Bazley's bounds for two electrons on a sphere around a magnetic monopole

Two electrons on a sphere that is pierced evenly by six flux quanta have H = ½(π₁² + π₂²) + V, with V = 10/r along the chord r, for unit radius. For a radius of 10 bohr the energy is E/100 hartree. The π are kinetic momenta, every Landau level is kept, and there is no Zeeman term. E is the third level with total angular momentum 0, whose states are spatially symmetric.

Bounds are rounded outwards (lower ones down, upper ones up). Gaps and other percentages come from the printed numbers.

Write the state as f(r) times the free state in the lowest Landau level. On f, H = 3 + K + V, and means ⟨…⟩ have the weight r¹³ on [0, 2]. Here Krᵏ = ¼k(k + 14) rᵏ − k(k + 12) rᵏ⁻², so Kr² = −28 + 8r² and Kr⁴ = −64r² + 18r⁴. ⟨Krᵏ⟩ = 0 and ⟨r⟩ = 28/15 give ⟨r²⟩ = 7/2, ⟨r³⟩ = 112/17, ⟨r⁴⟩ = 112/9, ⟨r⁵⟩ = 448/19, ⟨r⁶⟩ = 224/5, ⟨r⁷⟩ = 256/3, ⟨r⁸⟩ = 1792/11 and ⟨r⁹⟩ = 7168/23.

K has eigenfunctions f₀ = 1, f₁ = 1 − (2/7)r² and f₂ = 1 − (9/14)r² + (45/448)r⁴, at 0, 8 and 18, and ⟨f₁²⟩ = ⟨1 − (4/7)r² + (4/49)r⁴⟩ = 1 − 2 + 64/63 = 1/63 and ⟨f₂²⟩ = ⟨1 − (9/7)r² + (963/1568)r⁴ − (405/3136)r⁶ + (2025/200704)r⁸⟩ = 1 − 9/2 + 107/14 − 81/14 + 2025/1232 = 1/1232. If P projects on the first n, Schwarz's inequality gives Bazley's V ≥ P(PV⁻¹P)⁻¹P. K plus this smaller operator is an n × n matrix with all other levels untouched, so its levels are lower bounds. V⁻¹ = r/10 needs
⟨f₀|r|f₀⟩ = ⟨r⟩ = 28/15
⟨f₀|r|f₁⟩ = ⟨r − (2/7)r³⟩ = 28/15 − 32/17 = −4/255
⟨f₁|r|f₁⟩ = ⟨r − (4/7)r³ + (4/49)r⁵⟩ = 28/15 − 64/17 + 256/133 = 908/33915
⟨f₀|r|f₂⟩ = ⟨r − (9/14)r³ + (45/448)r⁵⟩ = 28/15 − 72/17 + 45/19 = −1/4845
⟨f₁|r|f₂⟩ = ⟨r − (13/14)r³ + (891/3136)r⁵ − (45/1568)r⁷⟩ = 28/15 − 104/17 + 891/133 − 120/49 = −169/237405
⟨f₂|r|f₂⟩ = ⟨r − (9/7)r³ + (963/1568)r⁵ − (405/3136)r⁷ + (2025/200704)r⁹⟩ = 28/15 − 144/17 + 1926/133 − 540/49 + 2025/644 = 28027/21841260.
Normalized, V⁻¹ ≈ [[0.1867, −0.01245, −0.0007245], [−0.01245, 0.1687, −0.01983], [−0.0007245, −0.01983, 0.1581]], which is inverted before rounding.
For n = 3, inverting and adding K gives [[5.385, 0.406, 0.076], [0.406, 14.048, 0.761], [0.076, 0.761, 24.421]], with third eigenvalue 24.477 < 30, so E − 3 ≥ 24.477.

Rayleigh–Ritz in the same functions gives upper bounds. Here are the bounds on E − 3, with gaps relative to V's shift of this level, about 6.56.
n | lower | upper | gap
3 | 24.477 | 24.672 | 3.0%
4 | 24.5556 | 24.5627 | 0.11%
8 | 24.5606474 | 24.5606559 | 0.00013%
16 | 24.5606549609 | 24.5606549666 | 8.7×10⁻⁸%
The last step divides the gap by 0.00013/(8.7×10⁻⁸) ≈ 1494 ≈ 2^10.5, and 94% of the rest is the lower bound's, measured from the middle of the final enclosure. Even functions miss the cusp f′(0)/f(0) = 10/13. Inner projections and Rayleigh–Ritz on 8 powers of r, odd ones included (30 ms), give 24.56065496625 ≤ E − 3 ≤ 24.56065496626. Altogether 27.56065496625 ≤ E ≤ 27.56065496626.